Ising triangular tube, with J₁, J₂, J₃ and h

Each cell of an infinite triangular tube has spins a, b and c, each ±1. A prime marks a spin of the previous cell. The energy is the sum over cells of w = J₁(ab + bc + ac) + J₂(aa′ + bb′ + cc′) + J₃(ba′ + cb′ + ac′) − h(a + b + c). Bound the least energy per cell, E₀, over all sequences, for (J₁, J₂, J₃, h) = (7, 7, −1, 22), (4, 5, 4, 1) and (2, 3, −1, 4).

A sequence is a walk v → v′ on 8 states, the last cell, and w(x) is the cost of appending x. For any function u, u(v′) − u(v) telescopes, so E₀ ≥ min [w + u(v′) − u(v)] over all steps. Any cycle's mean cost is an upper bound, and the best u reaches the minimum mean cycle.

For (7, 7, −1, 22), no step is cheaper than appending +++ to −−−, so E₀ ≥ 21 − 21 + 3 − 66 = −63. Howard's policy iteration chooses one step p from each state, at first the cheapest. It keeps the best cycle, reroutes the states that miss it, and solves u(v) = w − (cycle mean) + u(v′) along p. The next round takes the steps of least w + u(v′). The table gives each round's p, after rerouting, and its u.

v | w(+++) | w(++−) | w(+−+) | w(+−−) | w(−++) | w(−+−) | w(−−+) | w(−−−) | p₁ | u₁ | p₂ | u₂
+++ | −27 | −23 | −23 | 9 | −23 | 9 | 9 | 69 | +++ | 0 | ++− | 16
++− | −39 | −7 | −35 | 25 | −39 | 21 | −7 | 81 | +++ | −12 | −++ | 0
+−+ | −39 | −39 | −7 | 21 | −35 | −7 | 25 | 81 | +++ | −12 | ++− | 0
+−− | −51 | −23 | −19 | 37 | −51 | 5 | 9 | 93 | +++ | −24 | −++ | −12
−++ | −39 | −35 | −39 | −7 | −7 | 25 | 21 | 81 | +++ | −12 | +−+ | 0
−+− | −51 | −19 | −51 | 9 | −23 | 37 | 5 | 93 | +++ | −24 | +−+ | −12
−−+ | −51 | −51 | −23 | 5 | −19 | 9 | 37 | 93 | +++ | −24 | ++− | −12
−−− | −63 | −35 | −35 | 21 | −35 | 21 | 21 | 105 | +++ | −36 | +++ | −8

Gaps are relative to the full range of the energy per cell, from the minimum to the maximum mean cycle, 144.
Round 1: repeating (+++) gives E₀ ≤ −27. A worst step, ++− → −++, gives E₀ ≥ −39 − 12 + 12 = −39, a gap of 8.3%.
Round 2: repeating (−++ +−+ ++−) gives E₀ ≤ −39. Take u = u₂. Then no excess Δ = w + u(v′) − u(v) + 39 is negative:

v | u | Δ(+++) | Δ(++−) | Δ(+−+) | Δ(+−−) | Δ(−++) | Δ(−+−) | Δ(−−+) | Δ(−−−)
+++ | 16 | 12 | 0 | 0 | 20 | 0 | 20 | 20 | 84
++− | 0 | 16 | 32 | 4 | 52 | 0 | 48 | 20 | 112
+−+ | 0 | 16 | 0 | 32 | 48 | 4 | 20 | 52 | 112
+−− | −12 | 16 | 28 | 32 | 76 | 0 | 44 | 48 | 136
−++ | 0 | 16 | 4 | 0 | 20 | 32 | 52 | 48 | 112
−+− | −12 | 16 | 32 | 0 | 48 | 28 | 76 | 44 | 136
−−+ | −12 | 16 | 0 | 28 | 44 | 32 | 48 | 76 | 136
−−− | −8 | 0 | 12 | 12 | 56 | 12 | 56 | 56 | 144

Δ vanishes along +−+ → ++− → −++ → +−+, which repeats (++− −++ +−+), so E₀ = 3J₃ − J₁ − J₂ − h = −39. No other cycle ties. A cheapest fault, …(++− −++ +−+) ++− +−+ (++− −++ +−+)…, pays 4 on ++− → +−+. Now vary h ≥ 0 alone. As E₀ is concave, certificates at the crossings and limits (not shown) prove the whole table.

a ground state | E₀ | range
(++− −−+) | −29 | 0 ≤ h ≤ 12
(++− −++ +−+) | −17 − h | 12 ≤ h ≤ 28
(+++) | 39 − 3h | h ≥ 28

For (4, 5, 4, 1), no step is cheaper than appending +++ to −−−, so E₀ ≥ 12 − 15 − 12 − 3 = −18.

v | w(+++) | w(++−) | w(+−+) | w(+−−) | w(−++) | w(−+−) | w(−−+) | w(−−−) | p₁ | u₁ | p₂ | u₂
+++ | 36 | 4 | 4 | −12 | 4 | −12 | −12 | −12 | +−− | 0 | −−− | 0
++− | 18 | 6 | −14 | −10 | 2 | 6 | −14 | 6 | +−+ | 0 | −−+ | 16
+−+ | 18 | 2 | 6 | 6 | −14 | −14 | −10 | 6 | −++ | 0 | −+− | 16
+−− | 0 | 4 | −12 | 8 | −16 | 4 | −12 | 24 | −++ | −2 | +++ | 15
−++ | 18 | −14 | 2 | −14 | 6 | −10 | 6 | 6 | ++− | 0 | +−− | 16
−+− | 0 | −12 | −16 | −12 | 4 | 8 | 4 | 24 | +−+ | −2 | +++ | 15
−−+ | 0 | −16 | 4 | 4 | −12 | −12 | 8 | 24 | ++− | −2 | +++ | 15
−−− | −18 | −14 | −14 | 6 | −14 | 6 | 6 | 42 | +++ | −4 | +++ | −3

Gaps are relative to the full range, 57.
Round 1: repeating (+−+ −++ ++−) gives E₀ ≤ −14. A worst step, +++ → −−−, gives E₀ ≥ −12 − 4 = −16, a gap of 3.5%.
Round 2: repeating (−−− +++) gives E₀ ≤ −15. Take u = u₂. Then no excess Δ = w + u(v′) − u(v) + 15 is negative:

v | u | Δ(+++) | Δ(++−) | Δ(+−+) | Δ(+−−) | Δ(−++) | Δ(−+−) | Δ(−−+) | Δ(−−−)
+++ | 0 | 51 | 35 | 35 | 18 | 35 | 18 | 18 | 0
++− | 16 | 17 | 21 | 1 | 4 | 17 | 20 | 0 | 2
+−+ | 16 | 17 | 17 | 21 | 20 | 1 | 0 | 4 | 2
+−− | 15 | 0 | 20 | 4 | 23 | 0 | 19 | 3 | 21
−++ | 16 | 17 | 1 | 17 | 0 | 21 | 4 | 20 | 2
−+− | 15 | 0 | 4 | 0 | 3 | 20 | 23 | 19 | 21
−−+ | 15 | 0 | 0 | 20 | 19 | 4 | 3 | 23 | 21
−−− | −3 | 0 | 20 | 20 | 39 | 20 | 39 | 39 | 57

Δ vanishes along −−− → +++ → −−−, which repeats (+++ −−−), so E₀ = 3J₁ − 3J₂ − 3J₃ = −15. The only other such cycles, (++− −−+), (+−+ −+−) and (+−− −++), share no state with it or each other, so there is no residual entropy. Now vary h ≥ 0 alone.

a ground state | E₀ | range
(+++ −−−) | −15 | 0 ≤ h ≤ 2
(++− +−+ −++) | −13 − h | 2 ≤ h ≤ 26
(+++) | 39 − 3h | h ≥ 26

For (2, 3, −1, 4), no step is cheaper than appending −++ to +−−, so E₀ ≥ −2 − 9 − 1 − 4 = −16.

v | w(+++) | w(++−) | w(+−+) | w(+−−) | w(−++) | w(−+−) | w(−−+) | w(−−−) | p₁ | u₁ | p₂ | u₂
+++ | 0 | −4 | −4 | 0 | −4 | 0 | 0 | 12 | ++− | 8 | ++− | 8
++− | −4 | 4 | −8 | 8 | −12 | 4 | −8 | 16 | −++ | 0 | −++ | 0
+−+ | −4 | −12 | 4 | 4 | −8 | −8 | 8 | 16 | ++− | 0 | ++− | 0
+−− | −8 | −4 | 0 | 12 | −16 | −4 | 0 | 20 | −++ | −4 | −++ | −4
−++ | −4 | −8 | −12 | −8 | 4 | 8 | 4 | 16 | +−+ | 0 | +−+ | 0
−+− | −8 | 0 | −16 | 0 | −4 | 12 | −4 | 20 | +−+ | −4 | +−+ | −4
−−+ | −8 | −16 | −4 | −4 | 0 | 0 | 12 | 20 | ++− | −4 | ++− | −4
−−− | −12 | −8 | −8 | 4 | −8 | 4 | 4 | 24 | +++ | 8 | ++− | 4

Gaps are relative to the full range, 36.
Round 1: repeating (−++ +−+ ++−) gives E₀ ≤ −12. A worst step, −−− → ++−, gives E₀ ≥ −8 − 8 = −16, a gap of 11%.
Round 2: repeating (−++ +−+ ++−) gives E₀ ≤ −12. Take u = u₂. Then no excess Δ = w + u(v′) − u(v) + 12 is negative:

v | u | Δ(+++) | Δ(++−) | Δ(+−+) | Δ(+−−) | Δ(−++) | Δ(−+−) | Δ(−−+) | Δ(−−−)
+++ | 8 | 12 | 0 | 0 | 0 | 0 | 0 | 0 | 20
++− | 0 | 16 | 16 | 4 | 16 | 0 | 12 | 0 | 32
+−+ | 0 | 16 | 0 | 16 | 12 | 4 | 0 | 16 | 32
+−− | −4 | 16 | 12 | 16 | 24 | 0 | 8 | 12 | 40
−++ | 0 | 16 | 4 | 0 | 0 | 16 | 16 | 12 | 32
−+− | −4 | 16 | 16 | 0 | 12 | 12 | 24 | 8 | 40
−−+ | −4 | 16 | 0 | 12 | 8 | 16 | 12 | 24 | 40
−−− | 4 | 4 | 0 | 0 | 8 | 0 | 8 | 8 | 36

Δ vanishes along −−+ → ++− → −−+, which repeats (++− −−+), so E₀ = J₃ − J₁ − 3J₂ = −12. Other cycles, such as (+−+ −+−), (+−− −++) and (++− −++ +−+), have no excess either. In all, 9 steps on 6 states lie on such cycles. The largest eigenvalue of their adjacency matrix is the root 1.6180 of x² − x − 1, whose logarithm, 0.481, is the residual entropy per cell. Now vary J₃ alone.

a ground state | E₀ | range
(++− −++ +−+) | 3J₃ − 9 | J₃ ≤ −1
(++− −−+) | J₃ − 11 | −1 ≤ J₃ ≤ 1
(++− +−+ −++) | −9 − J₃ | 1 ≤ J₃ ≤ 3
(+++ −−−) | −3 − 3J₃ | J₃ ≥ 3